Sturmian bounds for H₇⁶⁺ as a piece of the square lattice

Nuclei 1–7, each of charge 1, are fixed in the xy plane at (0,0), (0,1), (1,1), (2,1), (3,1), (4,0) and (4,1). An electron in ℝ³, at distances r₁, …, r₇ from them, has H = −½Δ − 1/r₁ − … − 1/r₇ in atomic units. We enclose its ground energy E.

Bounds are rounded outwards (lower ones down, upper ones up), and the ratios Mv/v up for E's lower bound and down for its upper one. Gaps and percentages of −E come from the printed bounds.

The point group C₂v makes the sites within {1,6}, {2,7} and {3,5} equivalent. The table gives the distances Rᵢⱼ, the potential of the other charges Zⱼ, and ⟨H⟩ (rounded up) in each nucleus's own 1s orbital. Distances, overlaps and matrices are shown rounded, but used unrounded.
site | to 1 | to 2 | to 3 | to 4 | to 5 | to 6 | to 7 | Σ Zⱼ/Rᵢⱼ | 1s energy
1 | 0 | 1 | 1.41 | 2.24 | 3.16 | 4 | 4.12 | 2.96 | −3.07
2 | 1 | 0 | 1 | 2 | 3 | 4.12 | 4 | 3.33 | −3.25
3 | 1.41 | 1 | 0 | 1 | 2 | 3.16 | 3 | 3.86 | −3.68
4 | 2.24 | 2 | 1 | 0 | 1 | 2.24 | 2 | 3.89 | −3.76
Site 4 gives E ≤ −3.76, and merging all 7 units of charge gives E ≥ −24.5.

In the inner product of −½Δ + k²/2, k/rᵢ = Σₙ Pᵢₙ/n, where Pᵢₙ projects on the n² Sturmians of shell n about site i (hydrogen orbitals, all with exponent k). So H ≥ −k²/2 exactly when K = Σ ZᵢPᵢₙ/n is at most k (Birman–Schwinger). Past shell N, replacing 1/n by 1/(N+1) raises K and gives a lower bound on E, while replacing it by 0 gives an upper bound. As Σₙ Pᵢₙ = 1, either leaves a finite matrix.

For N = 1, K ≤ 3.5 + ½Σ ZᵢPᵢ₁, and that sum's nonzero eigenvalues are those of Mᵢⱼ = S(Rᵢⱼ)Zⱼ, with the overlap S(R) = (1+kR)e^(−kR). For a positive v, the top one lies between the least and greatest (Mv)ᵢ/vᵢ (Collatz–Wielandt). At k = 4.1, S(1) = 0.085, S(1.41) = 0.021, S(2) = 0.0025, S(2.24) = 0.0011 and the rest are under 0.0005. Here are M, with its columns summed over equivalent sites, and a v:
M | 1,6 | 2,7 | 3,5 | 4 | v | Mv/v
1 | 1.000 | 0.085 | 0.021 | 0.001 | 1 | 1.107
2 | 0.085 | 1.000 | 0.085 | 0.003 | 1 | 1.172
3 | 0.021 | 0.085 | 1.003 | 0.085 | 1 | 1.193
4 | 0.002 | 0.005 | 0.169 | 1 | 1 | 1.177
So K ≤ 3.5 + 1.193/2 ≤ 4.1, and E ≥ −8.405.
For the upper bound, K ≥ Σ ZᵢPᵢ₁. At k = 1.95, S(1) = 0.420, S(1.41) = 0.238, S(2) = 0.099, S(2.24) = 0.068, S(3) = 0.020, S(3.16) = 0.015, S(4) = 0.0036 and S(4.12) = 0.0029. Here are M, with its columns summed over equivalent sites, and a v:
M | 1,6 | 2,7 | 3,5 | 4 | v | Mv/v
1 | 1.004 | 0.423 | 0.253 | 0.068 | 2 | 2.281
2 | 0.423 | 1.004 | 0.439 | 0.099 | 3 | 2.003
3 | 0.253 | 0.439 | 1.099 | 0.420 | 4 | 1.975
4 | 0.137 | 0.198 | 0.839 | 1 | 4 | 2.056
So K reaches 1.975 ≥ 1.95, and E ≤ −1.90125.

More shells, with k tuned, give these bounds in interval arithmetic. Only functions invariant under C₂v are needed, as the ground state is positive.
N | functions | tail 7/(N+1) | lower | upper | gap/(−E) | time
1 | 4 | 7/2 | −8.35 | −1.99 | 147% | 20 ms
2 | 15 | 7/3 | −5.48 | −2.81 | 62% | 20 ms
3 | 37 | 7/4 | −4.74 | −3.44 | 30% | 30 ms
4 | 73 | 7/5 | −4.48 | −3.84 | 15% | 20 ms
6 | 202 | 1 | −4.36 | −4.21 | 3.5% | 60 ms
8 | 430 | 7/9 | −4.333 | −4.293 | 0.93% | 0.1 s
12 | 1295 | 7/13 | −4.3252 | −4.3162 | 0.21% | 1.5 s
14 | 1988 | 7/15 | −4.3242 | −4.3186 | 0.13% | 3.6 s
From N = 8 to 14 the gap falls like N^−3.5. The upper bound passes site 4's −3.76 by N = 4. An uncertified Ritz calculation in 337 Gaussians gives −4.3220.

A cut only misprices the weight beyond it. Here, uncertified, are the N = 14 trial state's weights ⟨Pᵢₙ⟩ in percent, the Gaussians' ⟨1/rᵢ⟩ = −∂E/∂Zᵢ, and the same derivative of the N = 2 lower bound.
site | n=1 | 2 | 3 | 4 | 5 | 6 | n>6 | ⟨1/rᵢ⟩ | at N=2
1 | 3.6 | 10.8 | 19.4 | 21.6 | 18.2 | 12.1 | 14.3 | 0.523 | 1.06
2 | 7.5 | 15.7 | 20.1 | 19.2 | 15.5 | 10.2 | 11.8 | 0.614 | 1.22
3 | 28.1 | 26.8 | 21.3 | 12.0 | 6.5 | 2.6 | 2.7 | 0.994 | 1.39
4 | 39.8 | 31.7 | 19.8 | 5.0 | 2.6 | 0.2 | 0.9 | 1.19 | 1.37
So ⟨−½Δ⟩ ≈ −4.322 + 2×0.523 + 2×0.614 + 2×0.994 + 1.19 ≈ 1.1. Cutting only some sites from 8 shells to 2 drops the lower bound from −4.333 to −4.725 for {1,6} (9.1% of −E), −4.659 for {2,7} (7.5%), −4.468 for {3,5} (3.1%) and −4.358 for {4} (0.58%).

Taking one nucleus away, with the others fixed, releases its repulsion less the rise in E:
removed | N | new E | repulsion lost | net energy released
1 | 9 | [−3.900, −3.881] | [2.9630, 2.9631] | [2.519, 2.545]
2 | 9 | [−3.870, −3.849] | [3.3258, 3.3259] | [2.850, 2.878]
3 | 9 | [−3.671, −3.639] | [3.8566, 3.8567] | [3.171, 3.210]
4 | 12 | [−3.397, −3.384] | [3.8944, 3.8945] | [2.954, 2.973]
Losing nucleus 3 provably releases most among these.